A bulk exciton with Rashba coupling in both bands

In effective atomic units, H = ½p² + 0.75(σ_xp_y − σ_yp_x) − 0.1(τ_xp_y − τ_yp_x) − 1/r describes the relative motion at zero total momentum, with Pauli matrices σ and τ for the two carriers and no exchange. Enclose E, the lowest level with J_z = L_z + (σ_z + τ_z)/2 = 0, even parity under x → −x combined with σ_xτ_x and even parity in z, in the 3D continuum.

Bounds, including intermediate ones, are rounded outwards (lower ones down, upper ones up), and each ε up to which W ≥ 0 is proved is rounded down. Gaps and percentages come from the printed numbers.

The mirror parity makes the two helicities equal, so the couplings add. Without the attraction, H₀ has in this sector the lowest band ½p² − √((0.65p_y)² + (0.65p_x)²). Its minimum is at |p| = 0.65, where the energy is E₀ = −0.65²/2 = −0.21125. Below, a label (m, spin) stands for its normalized projection on the mirror sector, so that m = 0 with ↑↓ has the spinor (|↑↓⟩ + |↓↑⟩)/√2.

Absorbing the coupling into a matrix gauge field costs at most (0.7225 + 0.7225)/2, so the diamagnetic inequality gives E ≥ −0.5 − 0.7225 = −1.2225. Giving 0.3p² to the attraction puts its lowest level in this sector, n = 1, at −0.5/0.6. Then the band of H₀ − 0.3p² starts at −0.65²/0.8 ≥ −0.5282. Together, E ≥ −1.3616. From above, the trial function e^(−λr) with nℓ, m, spin = 1s, 0, ↑↓ has ⟨H⟩ = 0.5λ² − λ, and λ = 1 gives E ≤ −0.5.

To prove E ≥ ε, show that H − ε has no negative eigenvalue. For a share t of the kinetic energy, write H − ε = [t(p² + λ²)/2 − 1/r] + W. The bracket is diagonal in the Sturmians, which are Coulomb functions with the common exponent λ and ⟨1/r⟩ = 1. Its entries are tλn − 1, with n = radial nodes + ℓ + 1, so only the first few are negative. If W ≥ 0, then W ≥ WP(PWP)⁻¹PW for any projector P (Aronszajn), and with P on a few Sturmians that leaves a finite matrix. For one function φ, with w = ⟨s, Wφ⟩ on each Sturmian s, the determinant changes sign, so that one negative eigenvalue is lifted, if ⟨φ, Wφ⟩ + Σw²/(tλn − 1) < 0. Sturmians left out of a table have w = 0.

Take t = 0.56, λ = 1.3 and ε = −0.96. Then the band of H₀ − 0.28p² starts at −0.65²/0.88 = −169/352. That is at least ε + tλ²/2 = −0.4868, so W ≥ 0. For the single Sturmian φ with nℓ, m, spin = 1s, 0, ↑↓,
  Wφ = [0.572/r + 0.115 + 0.75(σ_xp_y − σ_yp_x) − 0.1(τ_xp_y − τ_yp_x)]φ.
The table has each operator's element between s and φ at λ = 1. By scaling, w is their sum with the weights 0.115/1.3 ≈ 0.088462, 0.75 and −0.1, plus 0.572 for s = φ.
s (nℓ, m, spin) | overlap | σ_xp_y − σ_yp_x | τ_xp_y − τ_yp_x | w | tλn − 1 | w²/(tλn − 1)
1s, 0, ↑↓ | 1 | 0 | 0 | 0.6605 | −0.272 | −1.604
2s, 0, ↑↓ | −√2/2 | 0 | 0 | −0.06255 | 0.456 | 0.008580
2p, 1, ↓↓ | 0 | −1 | −1 | −0.6500 | 0.456 | 0.9265
The last column and ⟨φ, Wφ⟩ = 0.6605 add up to −0.0084 < 0. That lifts the bracket's only negative entry, so E ≥ −0.96.

A mixture φ = Σ c·s does better, at t = 0.49, λ = 1.3 and ε = −0.851. Then the band of H₀ − 0.245p² starts at −0.65²/1.02 = −169/408. That covers ε + tλ²/2 = −0.43695. With ⟨X⟩ for ⟨s, Xφ⟩ at λ = 1.3,
  w = ⟨s, Wφ⟩ = 0.663·n·c + 0.006⟨1⟩ + 0.75⟨σ_xp_y − σ_yp_x⟩ − 0.1⟨τ_xp_y − τ_yp_x⟩.
s (nℓ, m, spin) | c | ⟨1⟩ | ⟨σ_xp_y − σ_yp_x⟩ | ⟨τ_xp_y − τ_yp_x⟩ | w | tλn − 1 | w²/(tλn − 1)
1s, 0, ↑↓ | 20 | 15.385 | −9.0000 | −9.0000 | 7.5023 | −0.363 | −155.05
2s, 0, ↑↓ | 0 | −9.9365 | 0 | 0 | −0.059619 | 0.274 | 0.0130
2p, 1, ↓↓ | 9 | 13.846 | −21.394 | −21.394 | −1.8890 | 0.274 | 13.023
3s, 0, ↑↓ | −1 | −2.3077 | 5.1962 | 5.1962 | 1.3747 | 0.911 | 2.0744
3p, 1, ↓↓ | 0 | −6.9231 | 0 | 0 | −0.041539 | 0.911 | 0.00189
3d, 0, ↑↓ | 1 | 2.3077 | −7.3485 | −7.3485 | −2.7737 | 0.911 | 8.4450
4s, 0, ↑↓ | 0 | 1.33235 | 0 | 0 | 0.0079941 | 1.548 | 4.13e-5
4p, 1, ↓↓ | 0 | 0 | 2.0839 | 2.0839 | 1.3545 | 1.548 | 1.19
4d, 0, ↑↓ | 0 | −0.94211 | 0 | 0 | −0.0056527 | 1.548 | 2.06e-5
4f, 1, ↓↓ | 0 | 0 | −1.8974 | −1.8974 | −1.2333 | 1.548 | 0.983
Here Σ cw = 128.9 and the last column sums to −129.3. Their total is negative, so E ≥ −0.851.

Now P takes all Sturmians with n ≤ N. The upper bound is Rayleigh–Ritz's in the same shells, with its own λ, and both are checked in interval arithmetic.
N | functions | λ | t | lower | upper | gap/binding | seconds, given λ
1 | 1 | 1.4 | 0.52 | −0.96 | −0.50 | 0.73 | 0.007
2 | 3 | 1.3 | 0.507 | −0.859 | −0.810 | 0.078 | 0.009
3 | 6 | 1.3 | 0.498 | −0.8434 | −0.8364 | 0.011 | 0.009
5 | 15 | 1.3 | 0.497 | −0.841297 | −0.841220 | 1.2e-4 | 0.01
7 | 28 | 1.3 | 0.497 | −0.84127664 | −0.84127596 | 1.1e-6 | 0.01
10 | 55 | 1.3 | 0.49 | −0.84127646982 | −0.84127646935 | 7.5e-10 | 0.01
The binding energy obeys 0.63002646935 ≤ E₀ − E ≤ 0.63002646982, and relative gaps use its lower end. The earlier lower bounds fall short of the best upper one by 61% (diamagnetic inequality), 83% (shared kinetic energy), 19% (one-function projection) and 1.5% (mixture).

Perturbation theory from −1/2 adds −0.4225 (ℓ = 1) at second order. Its total, −0.9225, is below the best lower bound by 13% of the binding energy.

Keeping only the lowest angular momenta, at N = 5 and the same λ, with t searched afresh:
max ℓ | its weight in ψ at N = 10 (uncertified) | lower | upper
0 | 0.6906 | −0.96 | −0.49
1 | 0.2863 | −0.857 | −0.820
2 | 0.0201 | −0.8428 | −0.8382
3 | 0.0028 | −0.84141 | −0.84100

At N = 5 and λ = 1.3, a small t leaves more Sturmians with tλn < 1, and a large t makes W ≥ 0 fail sooner:
t | 1/(tλ) | W ≥ 0 is proved up to ε = | lower
0.05 | 15.4 | −0.2647 | none found
0.1 | 7.69 | −0.3193 | none found
0.3 | 2.56 | −0.5553 | −0.84143
0.497 | 1.55 | −0.8400 | −0.841297
0.74 | 1.04 | −1.4378 | −1.438

The best Ritz function's moments (uncertified), with the first trial's in brackets, are ⟨1/r⟩ ≈ 1.08 (1.00), ⟨r⟩ ≈ 1.36 (1.50), ⟨σ_xp_y − σ_yp_x⟩ ≈ −0.924 (0), ⟨τ_xp_y − τ_yp_x⟩ ≈ −0.924 (0) and ⟨σ·τ⟩ ≈ 1.00 (1.00).

Other levels, bounded the same way:
sector | level | lower | upper | level − E ≥ | ≤
J_z = 0, odd mirror parity, even in z | 1 | −1.04546 | −1.04545 | −0.20419 | −0.20417
J_z = 1, even in z | 1 | −0.96764 | −0.96763 | −0.12637 | −0.12635
J_z = 2, even in z | 1 | −0.64157 | −0.64155 | 0.19970 | 0.19973

The sector's lowest level of H + g(σ_xp_y − σ_yp_x) is concave in g, and its slope is the mean ⟨σ_xp_y − σ_yp_x⟩. So the chords between lower bounds at ±g and E ≤ −0.84127646935 enclose that mean.
g | lower at g | lower at −g | mean ≥ | ≤
0.2 | −1.04545641850 | −0.67701483469 | −1.03 | −0.82
0.02 | −0.85995864449 | −0.82299034142 | −0.935 | −0.914
0.002 | −0.84312692418 | −0.83942997561 | −0.9253 | −0.9232